Rydberg blockade on a gyroelongated square pyramid, at detuning Δ = 0.5

Among 9 atoms, the blockaded pairs are the path 1–2–…–8, 1–4, 1–5, 1–6, 1–9, 2–6, 2–7, 2–9, 3–7, 3–8, 3–9, 4–8, 4–9, 5–8. No such pair may be doubly excited. In units of half the Rabi frequency, H = −Σ σˣᵢ − Δk on the allowed configurations, where k counts excited atoms and Δ = 0.5. Bound the lowest energy E₀.

Bounds, including those on Hψ/ψ, ⟨k⟩ and the cliques' levels, are rounded outwards (lower ones down, upper ones up). Widths come from the printed bounds.

Keeping the blockade only inside the cliques {1,2,9}, {3,7}, {4,5,8}, {6} enlarges the space, which can only lower the energy. Each clique is then a superatom whose drive grows as √size, with lowest level −(0.5 + √(0.25 + 4×3))/2 = −2, −(0.5 + √(0.25 + 4×2))/2 > −1.687 and −(0.5 + √(0.25 + 4×1))/2 > −1.281, so E₀ ≥ −2×2 − 1.687 − 1.281 = −6.968.

Off-diagonal elements are ≤ 0, so E₀ ≥ min Hψ/ψ for any ψ > 0 (Barta). The N(k) configurations with k excitations leave at most F(k) atoms free to be excited. Take ψ = 0.67ᵏ. Then Hψ/ψ (last column) is lowest for an excited set that leaves the most free:
k | N | such a set | its free atoms | F | −k/0.67 − 0.5k − 0.67F ≥
0 | 1 | {} | {1…9} | 9 | −6.03
1 | 9 | {5} | {2,3,7,9} | 4 | −4.68
2 | 16 | {5,7} | {9} | 1 | −4.66
3 | 2 | {5,7,9} | {} | 0 | −5.98
So this ψ gives E₀ ≥ −6.03. From above, ψ = 0.55ᵏ weights the rows by N×0.3025ᵏ ≈ 1, 2.72, 1.46, 0.0554. The unrounded weights give ⟨k⟩ ≥ 1.109, so E₀ ≤ −(0.5 + 2/0.55)⟨k⟩ ≤ −4.58.

Now let ψ be any function of k. Barta gives E₀ ≥ −4.94 if every ratio r(k) = ψ(k+1)/ψ(k) has F(k)r(k) ≤ 4.94 − 0.5k − k/r(k−1). Rounding each down:
  r(0) = 4.94/9 → 0.548
  r(1) = (4.94 − 0.5 − 1/0.548)/4 → 0.653
  r(2) = (4.94 − 1 − 2/0.653)/1 → 0.877
and finally 4.94 − 1.5 − 3/0.877 ≈ 0.019 ≥ 0. This is a tridiagonal eigenproblem with squared off-diagonals (k+1)F(k) = 9, 8, 3. Rayleigh's upper bound replaces F(k) by its mean (k+1)N(k+1)/N(k), giving 9, 2²×16/9 ≈ 7.11, 3²×2/16 ≈ 1.13.

Or each excited atom brings its own factor:
atoms | neighbours | factor | true occupation ≈
5, 6, 7, 8 | 5: {1,4,6,8} | 0.68 | 0.18
9 | 9: {1,2,3,4} | 0.96 | 0.28
1, 2, 3, 4 | 1: {2,4,5,6,9} | 0.45 | 0.07
Of the 28 configurations, none is worse than the first of these three:
  {5,7,9} excited, none free: −1.5 − 2/0.68 − 1/0.96 ≥ −5.483
  none excited, all free: −4×0.45 − 4×0.68 − 0.96 ≥ −5.480
  {1,3} excited, none free: −1 − 2/0.45 ≥ −5.445
So E₀ ≥ −5.483, against −6.03 with one factor.

Barta's and Rayleigh's bounds, each optimized separately, with parameters counted after symmetry and widths relative to the 3.18582 that driving provably gains below −1.5:
  ψ(k), from the two tridiagonal eigenvalues (3 parameters): [−4.9357, −4.6245], 9.8%
  a factor per excited atom (3 parameters): [−5.4750, −4.6569], 26%
  × a function of k (5 parameters): [−4.8033, −4.6828], 3.8%
  × a factor per free atom (7 parameters): [−4.7282, −4.6843], 1.4%
  × second-neighbour pair factors (8 parameters): [−4.68584, −4.68582], <0.001%
  eigenvector (all 28 configurations): [−4.68583, −4.68582]

Eigenvectors also give E₀ ≥ −4.3827 at Δ = 0.25 and −5.0231 at 0.75. By concavity in Δ, the ground state's ⟨k⟩ lies between 4(4.68582 − 4.3827) = 1.21248 and 4(5.0231 − 4.68582) = 1.34912.